Zero-range trimers of two identical ⁵²Cr bosons and one ⁸⁷Rb atom

Two identical ⁵²Cr bosons and one ⁸⁷Rb atom are at rest in the continuum, with orbital angular momentum L = 0. Units are such that ħ²/2m = 1 and 52/87. The ⁵²Cr–⁸⁷Rb and ⁵²Cr–⁵²Cr pairs have zero-range s-wave forces, which act only while the third particle's wave number q is below Λ = 1. The scattering length is a₁ = −30, −100, −3000, ∞, 5000, 100 or 20 for the first, with a₂ = 200. Enclose the trimers' energies E = −B.

Bounds and ranges are rounded outwards (lower ends down, upper ends up), with λ and each entry of Schur's maximum rounded up. Percentage excesses come from the printed bounds.

Counting levels. Below the dimer threshold, the number of levels under −B equals the number of eigenvalues above 1 of the Skorniakov–Ter-Martirosian kernel K(q, q′) on 0 < q < Λ (Birman–Schwinger). With k = ħ²/2m, a pair ij and its spectator l have kinetic energy κp² + νq², where κ = kᵢ + kⱼ and ν = kₗ + kᵢkⱼ/κ, and d(q) is the pair's inverse scattering amplitude. Passing a particle k from a pair κ to a pair κ′ contributes w/(π sin φ) times the Legendre function Q₀(z) = artanh(1/z), where sin φ = k/√(κκ′) and w counts the exchanges:
⁵²Cr–⁸⁷Rb has κ = 139/87 and ν = 191/139, so d₁(q) = √(0.8600q² + (87/139)B) − 1/a₁;
⁵²Cr–⁵²Cr has κ = 2 and ν = 191/174, so d₂(q) = √(0.5489q² + (1/2)B) − 1/a₂;
w = 1 and sin φ ≈ 0.3741 give K₁₁ ≈ 0.8509 Q₀[((139/87)q² + (139/87)q′² + B)/((104/87)qq′)]/√(d₁(q) d₁(q′));
w = √2 and sin φ ≈ 0.5594 give K₁₂ ≈ 0.8047 Q₀[(2q² + (139/87)q′² + B)/(2qq′)]/√(d₁(q) d₂(q′)).
K is symmetric, and its other blocks vanish. These decimals are rounded, and everything is calculated from the unrounded κ, ν and sin φ.

Scale invariance. At B = 1/a = 0 and without the cut-off, each block multiplies q^(is − 1/2) by 2w sinh(φs)/[s sin 2φ cosh(πs/2)], with q measured in units of √κ. At s = 0 these form the matrix [1.1052, 1.8107; 1.8107, 0], whose top eigenvalue is at most λ = 2.446. It falls to 1 at s₀ ∈ [1.01689, 1.01690], so when every a is infinite there is an Efimov tower, with energy ratios tending to exp(2π/s₀) ≈ 482.4. Since Q₀ is positive and falls as B grows, Schur's test rules out levels below −B if d(q) ≥ λq√(ν/κ) for all q < Λ. Take a₁ = −100, where the threshold is at B ≈ 5.000×10⁻⁵. The worst q is Λ, so B ≤ max of κ(λΛ√(ν/κ) + 1/a)² − νΛ², that is of 6.78 and 5.51.

Sharper tests. A trace of K² or K⁴ below 1 also excludes levels. For two-sided bounds, K is interpolated at n Gauss points on each of about 5 panels (more at shallower depths). Analyticity bounds the error in the Hilbert–Schmidt norm by a δ ∝ 3⁻ⁿ, and no eigenvalue moves by more. For the lowest level:
test | B ≥ | B ≤ | its excess over the best lower bound | time
Schur's test | – | 6.78 | 12450% | <0.01 s
tr K² < 1 | – | 0.0958 | 77% | 0.06 s
tr K⁴ < 1 | – | 0.0597 | 11% | 0.06 s
n = 7, δ ≈ 0.099 | 0.029 | 0.093 | 72% | 0.09 s
n = 10, δ ≈ 0.0037 | 0.0529 | 0.0552 | 2.2% | 0.09 s
n = 14, δ ≈ 4.5×10⁻⁵ | 0.054008 | 0.054037 | 0.026% | 0.1 s
n = 19, δ ≈ 1.9×10⁻⁷ | 0.05402281 | 0.05402306 | 0.00046% | 0.2 s
At that level K's largest eigenvalues in size are about 1.000, −0.555, 0.200, −0.115 and 0.040; all but the 1 are slack in the traces. The leading eigenvector is 64% ⁵²Cr–⁸⁷Rb and 36% ⁵²Cr–⁵²Cr. As the depth below threshold shrinks, the three highest eigenvalues rise (uncertified; the trace runs over all, unrounded):
depth | first | second | third | tr K²
5 | 0.0579 | 0.00033 | 2.5×10⁻⁶ | 0.004360
0.5 | 0.4349 | 0.0296 | 0.00227 | 0.2474
0.05 | 1.017 | 0.2087 | 0.0425 | 1.414
0.005 | 1.436 | 0.4961 | 0.1594 | 3.077
0.0005 | 1.676 | 0.7688 | 0.3198 | 4.700
5×10⁻⁶ | 1.842 | 1.053 | 0.5375 | 6.759
5×10⁻⁸ | 1.865 | 1.101 | 0.5741 | 7.178

The spectrum, with n = 19 (14 for the last column) and up to five levels. Depths are measured from the threshold.
a₁ | threshold B | depths of the levels | any other is shallower than
−30 | 5.000×10⁻⁵ | [0.04574, 0.04575] | 5×10⁻⁹
−100 | 5.000×10⁻⁵ | [0.05397, 0.05398]; [2.285×10⁻⁵, 2.286×10⁻⁵] | 5×10⁻⁹
−3000 | 5.000×10⁻⁵ | [0.05760, 0.05761]; [0.0001317, 0.0001318] | 5×10⁻⁹
∞ | 5.000×10⁻⁵ | [0.05773, 0.05774]; [0.0001375, 0.0001376] | 5×10⁻⁹
5000 | 5.000×10⁻⁵ | [0.05780, 0.05781]; [0.0001411, 0.0001412] | 5×10⁻⁹
100 | 0.0001598 | [0.06152, 0.06153]; [0.0002875, 0.0002876] | 2×10⁻⁸
20 | 0.003994 | [0.07481, 0.07482]; [6.958×10⁻⁶, 6.960×10⁻⁶] | 4×10⁻⁷